Inner projections for Hooke's atom

Two electrons in ℝ³ have H = ½(p₁² + p₂² + r₁² + r₂²) + V in oscillator units, with V = 2/r at distance r. In atomic units that is ω = 1/4. E is the third level with relative angular momentum 0 (a singlet) and an unexcited centre of mass.

Bounds are rounded outwards (lower ones down, upper ones up). Gaps come from the printed numbers.

Write the state as f(r) times the free exp(−r²/4). On f, H = 3 + K + V, and means ⟨…⟩ have the weight r² exp(−r²/2). Here Krᵏ = k rᵏ − k(k + 1) rᵏ⁻², so Kr = −2/r + r, Kr² = −6 + 2r², Kr³ = −12r + 3r³ and Kr⁴ = −20r² + 4r⁴. Its levels are 0, 2, 4, 6, 8, … ⟨Krᵏ⟩ = 0 and ⟨r⟩ = μ = 2√(2/π) ≈ 1.595769 give ⟨r⁻¹⟩ = (1/2)μ, ⟨r²⟩ = 3, ⟨r³⟩ = 4μ, ⟨r⁴⟩ = 15, ⟨r⁵⟩ = 24μ, ⟨r⁶⟩ = 105, ⟨r⁷⟩ = 192μ, ⟨r⁸⟩ = 945 and ⟨r⁹⟩ = 1920μ.

Schwarz's inequality gives V ≥ |g⟩⟨g|/⟨g²/V⟩ for any g. Choosing g = (K − ε)f makes this weaker repulsion solvable: it lifts as many of K's levels above ε as the quadratic form G = ⟨fg⟩ + ⟨g²/V⟩ has negative directions. Try f = 1 − (2/3)r² + (1/15)r⁴, with Kf = 4 − (8/3)r² + (4/15)r⁴ and 1/V = r/2:
⟨f²⟩ = ⟨1 − (4/3)r² + (26/45)r⁴ − (4/45)r⁶ + (1/225)r⁸⟩ = 1 − 4 + 26/3 − 28/3 + 21/5 = 8/15
⟨rf²⟩ = ⟨r − (4/3)r³ + (26/45)r⁵ − (4/45)r⁷ + (1/225)r⁹⟩ = μ − (16/3)μ + (208/15)μ − (256/15)μ + (128/15)μ = μ.
So G ≈ 0.79788(ε − 4)² − 0.53333(ε − 4), negative from 4.000 to 4.668. Hence E − 3 ≥ 4.668.

At ε = 5.088, one of three levels must be lifted:
f = 1 + 0.189r + 0.532r² − 1.07r³ + 0.271r⁴
g = −0.378/r − 8.28 + 12.067368r − 7.062816r² + 2.23416r³ − 0.294848r⁴
⟨fg⟩ ≈ −1.46744
⟨g²/V⟩ ≈ 1.46652.
G ≈ −0.00092 < 0, so E − 3 ≥ 5.088. Bazley's projection on 3, 4, 8, 16 and 32 of K's eigenfunctions gives 4.881, 4.999, 5.074, 5.096 and 5.1047.

Building f from the first n of 1, r, r², …, with Rayleigh–Ritz in the same, encloses E − 3. Gaps are relative to V's shift of this level, about 1.11.
n | lower | upper | gap | time
6 | 5.1117463 | 5.1117534 | 0.00064% | 20 ms
8 | 5.11175252804 | 5.11175252885 | 7.3×10⁻⁸% | 40 ms
So 8.11175252804 ≤ E ≤ 8.11175252885.